The low levels of LiH₆⁸⁺ as a piece of the triangular lattice

Nuclei 1–7, of charges 1, 1, 1, 3, 1, 1, 1, are fixed in the xy plane at (0,0), (0,2), (1,1), (3,1), (5,1), (6,0) and (6,2), with x in units of 0.75 and y in units of 0.75√3. An electron in ℝ³, at distances r₁, …, r₇ from them, has H = −½Δ − 1/r₁ − 1/r₂ − 1/r₃ − 3/r₄ − 1/r₅ − 1/r₆ − 1/r₇ in atomic units. Which levels lie below −3.38, and in what order?

Bounds are rounded outwards (lower ones down, upper ones up). Gaps come from the printed bounds, as does the estimate's percentage error, which is rounded down.

The point group D₂h makes the sites within {1,2,6,7} and {3,5} equivalent. Its 8 symmetry sectors are named here by a function that belongs to each, about the centroid, (s) being the invariant one. The second level of (s) is called 2(s). One s orbital on each of the 7 sites spans 3×(s), 2×(x), (y) and (xy), and the 21 p orbitals span 3×(s), 4×(x), 4×(y), 3×(z), 3×(xy), 2×(xz), (yz) and (xyz).

Charge 3 alone has shells at −9/2, −9/8 and −1/2, and the others add −2.87 at its site. First-order perturbation theory within each shell is uncertified, and its states needn't resemble the true ones. Matched to each sector's levels by rank, it puts 1(s) near −7.372, 1(x) near −4.186, 2(s) near −3.638, 1(y) near −3.616 and 1(z) near −3.524.

By Birman–Schwinger, the levels below −(2.6)²/2 are as many as the eigenvalues above 2.6 of Σ ZᵢPᵢₙ/n, where Zᵢ is site i's charge and Pᵢₙ projects on its shell n of Sturmians (hydrogen orbitals with exponent 2.6) in the inner product of −½Δ + 3.38. Past shell N, replacing 1/n by 0 can only lower that count, and by 1/(N+1) only raise it. The larger count is finite once 9/(N+1) < 2.6, from N = 3 on. Interval arithmetic gives these numbers of levels in each sector, and of states in all:
N | (s) | (x) | (y) | (z) | others | states | time
2 | ≥1 | ≥0 | ≥0 | ≥0 | ≥0 | ≥1 | 9 ms
3 | 1–6 | 0–4 | 0–3 | 0–2 | 0–3 | 1–18 | 30 ms
4 | 1–4 | 1–2 | 0–2 | 0–1 | 0–1 | 2–10 | 40 ms
6 | 2 | 1 | 1 | 1 | 0 | 5 | 70 ms
So exactly 5 states, not counting spin, lie below −3.38.

Moving the exponent from 2.6 until a count changes encloses each level E.
level | N=4 (70 ms) | N=8 (0.2 s) | N=14 (2.6 s) | functions | last gap/(−E)
1(s) | [−8.97, −5.67] | [−7.65, −7.00] | [−7.44, −7.28] | 1036 | 2%
2(s) | [−4.81, −3.13] | [−4.26, −4.00] | [−4.190, −4.146] | 1036 | 1%
1(x) | [−4.87, −3.52] | [−4.475, −4.381] | [−4.4577, −4.4489] | 1008 | 0.2%
1(y) | [−4.11, −2.87] | [−3.762, −3.693] | [−3.7481, −3.7419] | 952 | 0.2%
1(z) | [−4.01, −2.77] | [−3.656, −3.587] | [−3.6416, −3.6354] | 847 | 0.2%
Of 9 pairs of levels in different sectors, these columns order 3, 9 and 9. N = 14 proves 1(s) < 1(x) < 2(s) < 1(y) < 1(z).

The first excitation, to 1(x), costs between 2.82 and 3.00. Among the pairs of levels in different sectors that the first-order estimate orders, these bounds confirm 9 and reverse none. The estimate −3.638 for 2(s) is at least 12% too high.

With all lengths times 0.5, N = 14 gives 1(s) in [−10.248, −10.211], 1(x) in [−6.8548, −6.8496], 2(s) in [−5.716, −5.686], 1(y) in [−5.5765, −5.5736] and 1(z) in [−5.2447, −5.2430]. So these levels have the same order at both sizes.